Building the Kantorovich potential of four electrons on 9 sites of a Lieb lattice

A finite lattice model has four electrons, at most one per site. The sites are A (1,0), B (0,1), C (1,1), D (2,1), E (3,1), F (4,1), G (1,2), H (3,2), J (1,3):

    A
  B C D E F
    G   H
    J

The Coulomb pair energy 36/r is rounded to w = 36, 25, 18, 16, 13, 12, 11, 10, 9 at squared distances r² = 1, 2, 4, 5, 8, 9, 10, 13, 16. The mean occupations are ρ = A 0.15, B 0.1, C 0.2, D 0.45, E 0.95, F 0.4, G 0.35, H 0.45, J 0.95. A plan is a mixture of configurations (lists of occupied sites) with these means, and V is the least mean repulsion of any plan. No quantum state with these occupations has less.

The pair energies are
   B  C  D  E  F  G  H  J
A 25 36 25 16 11 18 13 12
B    36 18 12  9 25 11 16
C       36 18 12 36 16 18
D          36 18 25 25 16
E             36 16 36 13
F                11 25 10
G                   18 36
H                      16

Given any potential u on the sites, call a configuration's repulsion minus its sum of u its net energy. If c is the lowest of the 126 net energies, averaging gives V ≥ c + Σ u_i ρ_i. Start from the Hartree potential Σ_{j≠i} w_ij ρ_j, rounded: u = A 64, B 63, C 84, D 89, E 72, F 72, G 86, H 83, J 50. The lowest is AFGH, with c = 96 − 64 − 72 − 86 − 83 = −209, so V ≥ −209 + 284.9 = 75.9.

If every lowest configuration has at most k electrons in a set S, but ρ(S) > k, raising u on S by δ gains δ(ρ(S) − k), until a fuller configuration ties. Each step scans many sets for an S with a large gain. It lists the configurations that are lowest, then one that ties with them soonest and its present net energy. A site written twice counts double, and is raised by 2δ.
1. S = EJ has ρ = 1.9 but gets none from AFGH. CFHJ has 1 there, at 97 − 84 − 72 − 83 − 50 = −192, so δ = 17. Now u = (64, 63, 84, 89, 89, 72, 86, 83, 67), c = −209, V ≥ 108.2.
2. S = ADEJ has ρ = 2.5 but gets 1 from AFGH, CFHJ. CEHJ has 2 there, at 117 − 84 − 89 − 83 − 67 = −206, so δ = 3. Now u = (67, 63, 84, 92, 92, 72, 86, 83, 70), c = −212, V ≥ 112.7.
3. S = DEGJ has ρ = 2.7 but gets at most 2 from AFGH, CEHJ, CFHJ. BDEJ has 3 there, at 111 − 63 − 92 − 92 − 70 = −206, so δ = 6. Now u = (67, 63, 84, 98, 98, 72, 92, 83, 76), c = −224, V ≥ 116.9.
4. S = BEFGHJ has ρ = 3.2 but gets 3 from BDEJ, CEHJ. BEGH has 4 there, at 118 − 63 − 98 − 92 − 83 = −218, so δ = 6. Now u = (67, 69, 84, 98, 104, 78, 98, 89, 82), c = −242, V ≥ 118.1.
5. S = ADEFHJ has ρ = 3.35 but gets at most 3 from BDEJ, BEGH, CEHJ. DFHJ has 4 there, at 110 − 98 − 78 − 89 − 82 = −237, so δ = 5. Now u = (72, 69, 84, 103, 109, 83, 98, 94, 87), c = −257, V ≥ 119.85.
6. S = AEFGJ has ρ = 2.8 but gets 2 from BDEJ, CEHJ, DFHJ. AEGH has 3 there, at 117 − 72 − 109 − 98 − 94 = −256, so δ = 1. Now u = (73, 69, 84, 103, 110, 84, 99, 94, 88), c = −259, V ≥ 120.65.
7. S = DEGHJ has ρ = 3.15 but gets at most 3 from AEGH, AEGJ, AEHJ, BDEJ, CEFJ, CEHJ, DFHJ, EFGJ. DEGJ has 4 there, at 142 − 103 − 110 − 99 − 88 = −258, so δ = 1. Now u = (73, 69, 84, 104, 111, 84, 100, 95, 89), c = −262, V ≥ 120.8.
8. S = ACDEF has ρ = 2.15 but gets 2 from AEGH, AEGJ, AEHJ, BDEJ, CEHJ, DEGJ, DFHJ, EFGJ. CEFJ has 3 there, at 107 − 84 − 111 − 84 − 89 = −261, so δ = 1. Now u = (74, 69, 85, 105, 112, 85, 100, 95, 89), c = −264, V ≥ 120.95.
9. S = DEEFH has ρ = 3.2 but gets at most 3 from AEGH, AEGJ, AEHJ, BDEJ, CEFJ, CEHJ, DEGJ, DFHJ, EFGJ. DEFJ has 4 there, at 129 − 105 − 112 − 85 − 89 = −262, so δ = 2. Now u = (74, 69, 85, 107, 116, 87, 100, 97, 89), c = −270, V ≥ 121.35.
10. S = BDEEFGHHJ has ρ = 5.05 but gets at most 5 from AEGH, AEHJ, BDEJ, CEFJ, CEHJ, DEFJ, DEGJ, DFHJ, EFGJ. BEHJ has 6 there, at 104 − 69 − 116 − 97 − 89 = −267, so δ = 3. Now u = (74, 72, 85, 110, 122, 90, 103, 103, 92), c = −285, V ≥ 121.5.

The lowest configurations can now be mixed into ρ, and such a plan attains the bound:
probability | configuration | repulsion | sum of u
0.2 | CEHJ | 18 + 16 + 18 + 36 + 13 + 16 = 117 | 402
0.2 | EFGJ | 36 + 16 + 13 + 11 + 10 + 36 = 122 | 407
0.15 | DEFJ | 36 + 18 + 16 + 36 + 13 + 10 = 129 | 414
0.1 | AEHJ | 16 + 13 + 12 + 36 + 13 + 16 = 106 | 391
0.1 | BDEJ | 18 + 12 + 16 + 36 + 16 + 13 = 111 | 396
0.1 | DEGJ | 36 + 25 + 16 + 16 + 13 + 36 = 142 | 427
0.05 | AEGH | 16 + 18 + 13 + 16 + 36 + 18 = 117 | 402
0.05 | DEHJ | 36 + 25 + 16 + 36 + 13 + 16 = 142 | 427
0.05 | DFHJ | 18 + 25 + 16 + 25 + 10 + 16 = 110 | 395
Hence V = 0.2·117 + 0.2·122 + 0.15·129 + 0.1·106 + 0.1·111 + 0.1·142 + 0.05·117 + 0.05·142 + 0.05·110 = 121.5, which is 21.11 below the mean field, Σ_{i<j} w_ij ρ_i ρ_j ≈ 142.61. Relative to that 21.11, the gap was 216% initially, 42% after step 2, 7.8% after step 5, 2.6% after step 8 and 0.71% after step 9.

A state with this density exceeds V by its mean net energy above c. The next configurations are DFGH (1 above), DEFG (2 above), BEGH (3 above), CEFJ (3 above), DEGH (3 above) and AEFG (4 above). So any state with this density, quantum or classical, whose repulsion is at most 121.6 has at least 90% of its probability on the eleven lowest ones.